Magnetization steps of spins 1/2 on a ring of 6 linked tetrahedra

All 24 sites have spin s = 1/2. H = Σ J Sᵢ·Sⱼ over 42 bonds:
J = 3 on 1–2, 1–3, 1–4, 2–3, 2–4, 3–4, 5–6, 5–7, 5–8, 6–7, 6–8, 7–8, 9–10, 9–11, 9–12, 10–11, 10–12, 11–12, 13–14, 13–15, 13–16, 14–15, 14–16, 15–16, 17–18, 17–19, 17–20, 18–19, 18–20, 19–20, 21–22, 21–23, 21–24, 22–23, 22–24, 23–24
J = 1 on 1–24, 4–5, 8–9, 12–13, 16–17, 20–21
Bound the lowest energy E(S) of each total spin. With M the total Sᶻ, which M are provably the ground state's in H − hM?

Bounds on E(S) are rounded outwards (lower ones down, upper ones up). Gaps, steps and percentages come from the printed numbers.

The polarized state has E(12) = 36×0.75 + 6×0.25 = 28.5. A magnon Σ uᵢS⁻ᵢ lowers this by ε if εuᵢ = Σⱼ J sⱼ(uᵢ − uⱼ). Here Σⱼ J sⱼ is 5 on {1,4,5,8,9,12,13,16,17,20,21,24} and 4.5 on {2,3,6,7,10,11,14,15,18,19,22,23}, which leads to ε(ε − 6)¹²(ε − 7)(ε² − 7ε + 3/4)²(ε² − 7ε + 9/4)²(ε² − 7ε + 3) = 0. The largest ε is 7. Magnons are bosons whose hard cores and SᶻSᶻ repulsion (J > 0) only raise the energy, so E(12 − k) ≥ 28.5 − 7k, and ε is the saturation field. A mode with this ε has u = 1 on {1,5,9,13,17,21} and −1 on {4,8,12,16,20,24}, and 0 elsewhere.

For S = 6, split H − 3M into solvable pieces and their symmetry images, whose minima add up to a lower bound. S(A) sums the spins on the sites A, and a ⊗ b → c gives the sizes of two spins and of their sum. M′ is a piece's own M:
  S₁·S₂₄ is least at 1/2 ⊗ 1/2 → 0: −0.75; likewise S₄·S₅, S₈·S₉, S₁₂·S₁₃, S₁₆·S₁₇ and S₂₀·S₂₁
  1.5 S(1,2,3,4)² − 3M′ is least at spin 0: 1.5×0 − 3×0 = 0 [6 images]
The pieces' fields total 3 on every site. Subtract the squares' s(s+1) terms, 27. The sum is −6×0.75 − 27 = −31.5, so at M = S, E(S) ≥ −31.5 + 3S.

A moment bound minimizes ⟨H⟩ requiring only ⟨O†O⟩ ≥ 0 for spin polynomials O of a given degree (at degree 3, scalars and vectors on connected sites), and that S² acts as S(S+1) in the moments used. From degree 2 it also uses two facts about a sector's lowest state: ⟨[H, Sᵢ·Sⱼ×Sₖ]⟩ = 0, and ⟨[O, [H, O]]⟩ ≥ 0 for O = Σ c Sᵢ·Sⱼ. At S = 6 the sizes are 19 (<0.1 s), 993 (6 s) and 1589 (10 s) moments. Certified bounds on E(S), with the pieces retuned for each S:
S | multiplets | magnons ≥ | pieces ≥ | degree 1 ≥ | degree 2 ≥ | degree 3 ≥ | trial ≤
11 | 23 | 21.500 | 21.500 | 1.600 | 20.974 | 21.488 | 21.500
10 | 252 | 14.500 | 14.500 | −4.000 | 13.660 | 14.491 | 14.579
9 | 1748 | 7.500 | 7.500 | −9.001 | 6.635 | 7.674 | 7.848
8 | 8602 | 0.500 | 0.500 | −13.501 | 0.086 | 1.215 | 1.451
7 | 31,878 | −6.500 | −6.500 | −17.501 | −5.688 | −4.794 | −4.503
6 | 92,092 | −13.500 | −13.500 | −21.001 | −10.639 | −10.150 | −10.011
5 | 211,508 | −20.500 | −16.500 | −24.001 | −14.803 | −13.876 | −13.377
4 | 389,367 | −27.500 | −19.500 | −26.501 | −18.412 | −17.125 | −16.529
3 | 572,033 | −34.500 | −22.500 | −28.501 | −21.495 | −20.058 | −19.403
2 | 653,752 | −41.500 | −25.500 | −30.001 | −24.014 | −22.670 | −22.207
1 | 534,888 | −48.500 | −28.500 | −31.001 | −25.898 | −24.964 | −24.826
0 | 208,012 | −55.500 | −31.500 | −31.501 | −27.212 | −27.206 | −27.204

Relative to the spectrum's width, about 28.5 + 27.204 = 55.704, the worst gaps to the trial energies are 51% for magnons (at S = 0), 7.7% for pieces (at S = 0), 36% for degree 1 (at S = 11), 3.8% for degree 2 (at S = 3) and 1.2% for degree 3 (at S = 3).

M = S is lowest wherever its trial energy − hS is below the lower bound − hS′ of every other spin S′. That proves these steps below saturation:
  M = 0 between h = 0 and −24.964 + 27.204 = 2.24
  M = 6 between h = −10.011 + 13.876 = 3.865 and −4.794 + 10.011 = 5.217
  M = 7 between h = −4.503 + 10.15 = 5.647 and 1.215 + 4.503 = 5.718
  M = 9 between h = 7.848 − 1.215 = 6.633 and 14.5 − 7.848 = 6.652
  M = 10 between h = 14.579 − 7.674 = 6.905 and 21.5 − 14.579 = 6.921
The widest of these, at M = 0, spans 32% of the saturation field. The table leaves M = 1, 2, 3, 4, 5, 8 and 11 undecided.